Building the Kantorovich potential of five electrons on 11 sites of a face-centred cubic lattice

A finite lattice model has five electrons, at most one per site. With coordinates in units of 1/√2, the sites are A (0,1,0), B (2,1,0), C (1,2,0), D (0,0,1), E (1,1,1), F (0,2,1), G (2,2,1), H (1,3,1), J (2,1,2), K (1,2,2), L (2,3,2). The Coulomb pair energy 120/r is rounded to w = 120, 85, 69, 60, 54, 49, 45 at squared distances r² = 1, 2, 3, 4, 5, 6, 7. The mean occupations are ρ = A 0.5, B 0.4, C 0.2, D 0.2, E 0.4, F 0.6, G 0.4, H 0.5, J 0.7, K 0.5, L 0.6. A plan is a mixture of configurations (lists of occupied sites) with these means, and V is the least mean repulsion of any plan. No quantum state with these occupations has less.

The pair energies are
   B   C   D   E   F   G   H   J   K   L
A 85 120 120 120 120  69  69  60  69  49
B    120  69 120  69 120  69  85  69  60
C         69 120 120 120 120  69  85  69
D            120  85  60  54  69  69  45
E                120 120  85 120 120  69
F                     85 120  69 120  69
G                        120 120 120 120
H                             69 120 120
J                                120  85
K                                    120

Given any potential u on the sites, call a configuration's repulsion minus its sum of u its net energy. If c is the lowest of the 462 net energies, averaging gives V ≥ c + Σ u_i ρ_i. Start from the potential of ρ less the one unit of charge nearest the site (its own first), rounded: u = A 310, B 310, C 386, D 265, E 432, F 372, G 422, H 371, J 339, K 417, L 320. The lowest is AEGHK, with c = 1012 − 310 − 432 − 422 − 371 − 417 = −940, so V ≥ −940 + 1797.3 = 857.3.

If every lowest configuration has at most k electrons in a set S, but ρ(S) > k, raising u on S by δ gains δ(ρ(S) − k), until a fuller configuration ties. Each step scans many sets for an S with a large gain. It lists the configurations that are lowest, then one that ties with them soonest and its present net energy. A site written twice counts double, and is raised by 2δ.
1. S = ABDFGHJL has ρ = 3.9 but gets 3 from AEGHK. CDFJL has 4 there, at 749 − 386 − 265 − 372 − 339 − 320 = −933, so δ = 7. Now u = (317, 317, 386, 272, 432, 379, 429, 378, 346, 417, 327), c = −961, V ≥ 863.6.
2. S = FHKL has ρ = 2.2 but gets 2 from AEGHK, CDFJL. BDFKL has 3 there, at 775 − 317 − 272 − 379 − 417 − 327 = −937, so δ = 24. Now u = (317, 317, 386, 272, 432, 403, 429, 402, 346, 441, 351), c = −1009, V ≥ 868.4.
3. S = ABDEFGJ has ρ = 3.2 but gets 3 from AEGHK, BDFKL, CDFJL. DFGHJ has 4 there, at 851 − 272 − 403 − 429 − 402 − 346 = −1001, so δ = 8. Now u = (325, 325, 386, 280, 440, 411, 437, 402, 354, 441, 351), c = −1033, V ≥ 870.
4. S = ABEFJ has ρ = 2.6 but gets 2 from AEGHK, BDFKL, CDFJL, DFGHJ. ABHJK has 3 there, at 815 − 325 − 325 − 402 − 354 − 441 = −1032, so δ = 1. Now u = (326, 326, 386, 280, 441, 412, 437, 402, 355, 441, 351), c = −1035, V ≥ 870.6.
5. S = BCGHL has ρ = 2.1 but gets 2 from ABHJK, AEGHK, AFGJL, BDFKL, BEFKL, CDFJL, CEFJL, DFGHJ, EFHJL. BEFHL has 3 there, at 901 − 326 − 441 − 412 − 402 − 351 = −1031, so δ = 4. Now u = (326, 330, 390, 280, 441, 412, 441, 406, 355, 441, 355), c = −1043, V ≥ 871.
6. S = ABBCDDEEGGHJJKLL has ρ = 7.1 but gets 7 from ABHJK, AEGHK, AFGJL, BDFKL, BEFHL, BEFKL, BFHJL, CDFJL, CEFJL, DFGHJ, EFHJL. AEHJL has 8 there, at 846 − 326 − 441 − 406 − 355 − 355 = −1037, so δ = 6. Now u = (332, 342, 396, 292, 453, 412, 453, 412, 367, 447, 367), c = −1085, V ≥ 871.6.
7. S = BCDEGGHJJKKLL has ρ = 6.1 but gets at most 6 from ABHJK, AEGHK, AEHJL, AFGJL, BDFKL, BEFHL, BEFKL, BFHJL, CDFJL, CEFJL, DFGHJ, EFHJL. DFGJL has 7 there, at 807 − 292 − 412 − 453 − 367 − 367 = −1084, so δ = 1. Now u = (332, 343, 397, 293, 454, 412, 455, 413, 369, 449, 369), c = −1091, V ≥ 871.7.

The lowest configurations can now be mixed into ρ, and such a plan attains the bound:
probability | configuration | repulsion | sum of u
0.2 | ABHJK | 85 + 69 + 60 + 69 + 69 + 85 + 69 + 69 + 120 + 120 = 815 | 1906
0.2 | AEGHK | 120 + 69 + 69 + 69 + 120 + 85 + 120 + 120 + 120 + 120 = 1012 | 2103
0.1 | AFGJL | 120 + 69 + 60 + 49 + 85 + 69 + 69 + 120 + 120 + 85 = 846 | 1937
0.1 | BEFKL | 120 + 69 + 69 + 60 + 120 + 120 + 69 + 120 + 69 + 120 = 936 | 2027
0.1 | BFHJL | 69 + 69 + 85 + 60 + 120 + 69 + 69 + 69 + 120 + 85 = 815 | 1906
0.1 | CDFJL | 69 + 120 + 69 + 69 + 85 + 69 + 45 + 69 + 69 + 85 = 749 | 1840
0.1 | CEFJL | 120 + 120 + 69 + 69 + 120 + 120 + 69 + 69 + 69 + 85 = 910 | 2001
0.1 | DFGJL | 85 + 60 + 69 + 45 + 85 + 69 + 69 + 120 + 120 + 85 = 807 | 1898
Hence V = 0.2·815 + 0.2·1012 + 0.1·846 + 0.1·936 + 0.1·815 + 0.1·749 + 0.1·910 + 0.1·807 = 871.7, which is 175.57 below the mean field, Σ_{i<j} w_ij ρ_i ρ_j = 1047.27. Relative to that 175.57, the gap was 8.2% initially, 1.9% after step 2, 0.63% after step 4 and 0.057% after step 6.

An error in the potential leaves the bound valid, at this price:
change | a lowest configuration | change in c | change in Σ u_i ρ_i | loss
u_J + 5 | ABHJK | −5 | 3.5 | 1.5
u_J − 5 | AEGHK | 0 | −3.5 | 3.5
u_L + 5 | AEHJL | −5 | 3 | 2
u_L − 5 | ABHJK | 0 | −3 | 3
u_H + 5 | ABHJK | −5 | 2.5 | 2.5
u_H − 5 | AFGJL | 0 | −2.5 | 2.5
u_B + 5 | ABHJK | −5 | 2 | 3
u_B − 5 | AEGHK | 0 | −2 | 2